Cutting a C₁₁H₁₁ cation with one hexagon into fragments: lower bounds in the Hubbard model

The neutral parent is C₁₁H₁₁, with the SMILES [CH2]C(=C)C1=CC(=C)C(=C)C=C1. Its 11 carbons, numbered in that order, have one π orbital each, and the 11 bonds are 1–2–3, 4–5–6–7, 8–9, 10–11, 2–4, 4–11, 6–8 and 8–10. The Hamiltonian is H = −t Σ hᵢⱼ + U Σ nᵢ↑nᵢ↓, where hᵢⱼ = Σσ (c†ᵢσ cⱼσ + h.c.) hops along a bond. Here t = 1 and U = 4, so energies are in units of t.

We bound E₀, the lowest energy of this finite lattice model with 10 π electrons, using interacting pieces of at most six atoms.

Bounds are rounded outwards (lower ones down, upper ones up), unless marked “about”. Gaps and percentages come from the printed numbers.

From above, the best determinant found, with Sᶻ = 1, gives −5.887 and a Lanczos vector of spin 1 over 213,444 determinants gives E₀ ≤ −7.220, with a hopping energy of −10.5. For a lower bound, put xᵢ = nᵢ − 1 and qᵢ = xᵢ²/2. Since Σxᵢ = −1, the on-site terms equal 4Σqᵢ − 2, and any multiple μ(Σxᵢ + 1) can be subtracted. If H is cut into pieces, E₀ is at least the sum of their lowest eigenvalues, each taken over all electron numbers N and spins S (Anderson's bound).

Start with the bonds. Each term is shared equally among those of the 11 pieces that contain it. Here μ = −2.4, which leaves a constant of 0.4. Like pieces share a row.

piece | how many | N, S | energy ≥
−h₁₂ + 4q₁ + (4/3)q₂ + 2.4x₁ + 0.8x₂ | 4 | 1, 1/2 | −1.276
−h₂₄ + (4/3)(q₂ + q₄) + 0.8(x₂ + x₄) | 2 | 2, 0 | −1.442
−h₄₅ + (4/3)q₄ + 2q₅ + 0.8x₄ + 1.2x₅ | 4 | 2, 0 | −1.350
−h₁₀,₁₁ + 2(q₁₀ + q₁₁) + 1.2(x₁₀ + x₁₁) | 1 | 2, 0 | −1.237

So E₀ ≥ 0.4 − 4×1.276 − 2×1.442 − 4×1.350 − 1.237 = −14.225. The pieces' ground states disagree: ⟨q₆⟩ is 0.158 in {5, 6} but 0.217 in {6, 7} (the symmetry-averaged trial state has 0.154). Moving a little of a term to the piece where it contributes the higher energy raises the sum.

The next table tunes the shares, then adds a free-electron piece that spans the whole graph (its minimum is −Σ|one-electron levels|), and then lets overlapping pieces trade terms Sᵢ·Sⱼ, xᵢxⱼ and longer hops that cancel in the sum. Each entry has its own tuned μ. A piece that lies inside a larger one is dropped. A linking piece is a bond that those rings miss, with its neighbours if that makes at most six.

pieces | how many | atoms in each | equal | tuned | free piece | trades | gap/hopping energy | seconds
bonds | 11 | 2 | −14.080 | −13.978 | −10.892 | −10.892 | 35% | 1.6
stars (an atom and its neighbours) | 7 | 3–4 | −8.911 | −8.204 | −8.204 | −8.155 | 8.9% | 1.9
connected triples | 15 | 3 | −10.190 | −9.658 | −9.426 | −9.248 | 19% | 3.4
hexagons with linking pieces | 4 | 4–6 | −8.413 | −7.837 | −7.837 | −7.710 | 4.7% | 9.1
connected sets of four | 21 | 4 | −9.962 | −8.114 | −8.114 | −8.001 | 7.4% | 20
bonds with all their neighbours | 7 | 4–6 | −8.719 | −7.791 | −7.791 | −7.645 | 4.0% | 17

For the bonds with all their neighbours, the three steps remove 62%, 0% and 10% of the equal shares' gap. Without the free piece, the tuned bonds do worse than simply dropping U, which gives about −13.15.

Here is a whole certificate on the bonds with all their neighbours, with the shares from the column “tuned” rounded. Here μ = −1.15, which leaves a constant of −0.85. One piece is left with no terms. A piece's slack is its mean in the trial state less its bound.

piece | copies | N, S | energy ≥ | slack
−(h₁₂ + h₂₃) − 0.85h₂₄ − 0.5h₄₅ − 0.35h₄,₁₁ + 4(q₁ + q₃) + 3.85q₂ + 2.2q₄ + 0.9q₅ + 0.5q₁₁ + 1.15(x₁ + x₂ + x₃) + 0.65x₄ + 0.25x₅ + 0.1x₁₁ | 1 | 5, 1/2 | −2.225 | 0.139
−0.15h₂₄ − 0.3(h₄₅ + h₁₀,₁₁) − 0.5h₄,₁₁ + 0.15q₂ + 1.4q₄ + 0.55q₅ + 0.6q₁₀ + 1.75q₁₁ + 0.35x₄ + 0.15x₅ + 0.25x₁₀ + 0.5x₁₁ | 1 | 4, 0 | −0.851 | 0.117
−0.2h₄₅ − 0.6h₅₆ − 0.55h₆₇ − 0.25h₆₈ + 0.25q₄ + 1.8q₅ + 1.95q₆ + 2.1q₇ + 0.15q₈ + 0.1x₄ + 0.55(x₅ + x₆) + 0.6x₇ + 0.05x₈ | 1 | 4, 0 | −1.048 | 0.108
−0.15(h₄,₁₁ + h₈,₁₀) − 0.35h₁₀,₁₁ + 0.15q₄ + 0.1q₈ + 1.05q₁₀ + 1.1q₁₁ + 0.05(x₄ + x₈) + 0.25(x₁₀ + x₁₁) | 1 | 4, 0 | −0.485 | 0.069
−0.4h₅₆ − 0.45(h₆₇ + h₆₈) − 0.35h₈₉ − 0.2h₈,₁₀ + 0.75q₅ + 1.8q₆ + 1.9q₇ + 1.4q₈ + 1.45q₉ + 0.3q₁₀ + 0.2x₅ + 0.55(x₆ + x₇) + 0.4x₈ + 0.45x₉ + 0.05x₁₀ | 1 | 6, 0 | −1.110 | 0.077
−0.3h₆₈ − 0.65(h₈₉ + h₈,₁₀) − 0.35h₁₀,₁₁ + 0.25q₆ + 2.35q₈ + 2.55q₉ + 2.05q₁₀ + 0.65q₁₁ + 0.05x₆ + 0.65x₈ + 0.7x₉ + 0.6x₁₀ + 0.3x₁₁ | 1 | 4, 0 | −1.259 | 0.098

So E₀ ≥ −0.85 − 2.225 − 0.851 − 1.048 − 0.485 − 1.110 − 1.259 = −7.828. The slacks add up to 0.608, which is this certificate's gap, and 23% of that lies in the piece on {1, 2, 3, 4, 5, 11}. The best entry in the table of all the cuts gives −7.645 ≤ E₀ ≤ −7.220.